9 + 2 unequal charges on the sphere S² with the Gaussian core exp(−3r²)

11 classical particles lie on the unit sphere in ℝ³: 9 of kind A with charge q = 1 and 2 of kind B with charge q = 4. A pair at chord distance r has the energy qq′ times exp(−3r²). Enclose the lowest total energy E₀.

Bounds are rounded outwards (lower ones down, upper ones up). Unless stated otherwise, gaps come from the printed bounds.

With t = x·y = 1 − r²/2, two unit charges have f(t) = exp(6t − 6). The zonal polynomials of S² are P₁ = t, P₂ = (3t² − 1)/2, P₃ = (5t³ − 3t)/2, P₄ = (35t⁴ − 30t² + 3)/8, … By the addition theorem, Σ_ij z_i z_j P_k(t_ij) ≥ 0 for any weights z.

First take z = q. Then any h = Σ c_k P_k ≤ f with c₁, c₂, … ≥ 0 gives E₀ ≥ [289c₀ − 41h(1)]/2, as Σq = 17 and Σq² = 41. That is the Delsarte–Yudin problem for M = 289/41 ≈ 7.049 equal particles. If their low multipoles vanished, a particle's partners would have Σ t^j = M⟨t^j⟩ − 1, with the uniform average ⟨t^j⟩, that is −1, 1.3496, −1, 0.4098, … The best h of degree m touches f at the nodes t of their Gauss or Radau rule, with weights w, and proves 20.5 Σ w f. The table uses the unrounded t and w.
m | t (w) | f(t) | lower bound
1 | −0.165 (6.05) | 0.0009193 | 0.11
2 | −1 (1.33), 0.069 (4.72) | 6.144×10⁻⁶, 0.003755 | 0.36
3 | −0.799 (1.98), 0.143 (4.07) | 2.047×10⁻⁵, 0.005861 | 0.489

A single h touches f at the same t for all pairs, whatever their charges. Instead give pairs of the kinds a and b their own h_ab = c_ab + Σ G_k[a, b] P_k ≤ f. If the matrices G_k are positive semidefinite, each multipole term T_k = ½ Σ_ij q_i q_j G_k[a_i, a_j] P_k(t_ij) is nonnegative, and E is a constant plus Σ_pairs qq′(f − h_ab) + Σ T_k. A certificate of degree 4, checked in interval arithmetic, is
h_AA = 0.048716 + 0.12129 P₁ + 0.12551 P₂ + 0.08149 P₃ + 0.02856 P₄
h_AB = 0.024351 + 0.05563 P₁ + 0.04933 P₂ + 0.02281 P₃ + 0.00335 P₄
h_BB = 0.012008 + 0.02552 P₁ + 0.01939 P₂ + 0.00639 P₃ + 0.0004 P₄
The G_k pass an exact positivity test, with determinants 6.2×10⁻⁷, 1.9×10⁻⁷, 4.3×10⁻⁷, 2.0×10⁻⁷. The constant is qq′c_ab for each pair, less ½q² Σ_k G_k[a, a] for each particle:
E₀ ≥ 36 × 0.048716 + 72 × 0.024351 + 16 × 0.012008 − 4.5 × 0.35685 − 16 × 0.0517 = 1.266151.

Semidefinite programs give the best certificates. The middle columns are the dual optimum's nearest shell with at least 0.05 partners, as t (partners), and are uncertified.
degree | A around A | A around B | B around B | lower bound | seconds
1 | −0.045 (8) | −0.161 (9) | −0.276 (1) | 0.14 | 0.07
2 | 0.256 (6.2) | 0.088 (6.61) | −0.076 (1) | 0.568 | 0.1
4 | 0.495 (3.81) | 0.232 (4.88) | 0.026 (1) | 1.267 | 0.2
5 | 0.487 (3.86) | 0.273 (4.29) | 0.079 (1) | 1.3043 | 0.2
9 | 0.49 (3.82) | 0.273 (4.3) | 0.066 (1) | 1.3078 | 0.4
16 | 0.491 (3.81) | 0.271 (4.31) | 0.07 (1) | 1.3080 | 0.8

The best of 800 numerical descents (point group C2) has its nearest pairs in these ranges (up to four in a row).
pairs | t (partners) | energy of all such pairs
A around A | 0.56 to 0.52 (2.44), 0.41 (0.44), 0.27 (0.44), −0.07 (0.44) | 0.8070
A around B | 0.33 to 0.3 (3), 0.23 to 0.17 (2), 0.11 (1), −0.5 (1) | 0.5695
B around B | −0.8 (1) | 0.0003
So 1.3080 ≤ E₀ ≤ 1.3768. Relative to the upper bound, the gap is 64% with a single h of degree 3, and with matrices 90% at degree 1, 59% at 2, 8.0% at 4, 5.3% at 5, 5.0% at 9 and 5.0% at 16.

From unrounded values, the last gap comes from f − h on AA pairs (29%), f − h on AB pairs (27%), T₇ (10%), T₅ (8%) and other terms, each no larger (26% in all). In the degree-16 certificate, the top eigenvectors of G₁, G₂, …, times the charges, weight a B 1.81, 1.52, 1.01, 0.21, −1.21 times as much as an A, against the charge ratio 4.